Temple's inequality for a Morse-like well

A particle on the line has H = −d²/dx² + V with V = (1/4)e^(−4x) + (1/4)e^(−2x) − 4e^(−x) (ħ²/2m = 1). E₀ is its lowest energy. Enclose E₀ from the mean and variance of H in simple states, with a proved bound on the next level.

Bounds are rounded outwards (lower ones down, upper ones up), ρ is rounded down, and energy variances are rounded up. Gaps and percentages come from the rounded numbers as printed.

Put y = e^(−x) > 0, so that y′ = −y and V = y⁴/4 + y²/4 − 4y.

Let E₁ be the bottom of the rest of the spectrum. The Morse potential V₀ = 9y²/4 − 51y/8 has levels eₙ = −(13/8 − n)² for n < 13/8, and a continuum from 0. Since
  V − V₀ = y⁴/4 − 2y² + 19y/8 = (1/4)y²(y − 2)² + y(y − 3/2)² + y/8 ≥ 0
min–max gives E₁ ≥ −25/64.

If E₁ ≥ ρ, then (H − E₀)(H − ρ) ≥ 0, so a state of mean energy η < ρ and variance σ² gives Temple's bounds η − σ²/(ρ − η) ≤ E₀ ≤ η. Take ρ = −2/5.

For ψ = φ = y² e^(−2y), (H + 4)ψ = (y⁴/4 − 15y²/4 + 6y)φ. Averaging over the normalized φ², ⟨yⁿ⁺¹⟩/⟨yⁿ⟩ = (n + 4)/4, so ⟨y⟩ = 1, ⟨y²⟩ = 5/4, ⟨y³⟩ = 15/8, ⟨y⁴⟩ = 105/32, ⟨y⁵⟩ = 105/16, ⟨y⁶⟩ = 945/64 and ⟨y⁸⟩ = 51975/512. Then
  (ψ, (H + 4)ψ) = ⟨y⁴/4 − 15y²/4 + 6y⟩ = 105/128 − 75/16 + 6 = 273/128
  ‖(H + 4)ψ‖² = ⟨y⁸/16 − 15y⁶/8 + 3y⁵ + 225y⁴/16 − 45y³ + 36y²⟩ = 51975/8192 − 14175/512 + 315/16 + 23625/512 − 675/8 + 45 = 41895/8192
so η = −4 + 273/128 = −239/128 and σ² = 41895/8192 − (273/128)² < 0.566. Thus E₀ ≥ −239/128 − 0.566/(−2/5 + 239/128) > −2.253.

So −2.253 ≤ E₀ ≤ −1.867, a gap of 20% of the binding energy. Numerically (uncertified) E₀ ≈ −1.8988. On the same scale the lower bound misses it by 19%, and the upper by 1.7%. By Eckart's inequality this state has a squared overlap of at least (ρ − η)/(ρ − E₀) ≥ (939/640)/(−2/5 + 2.253) ≥ 0.79 with the true one.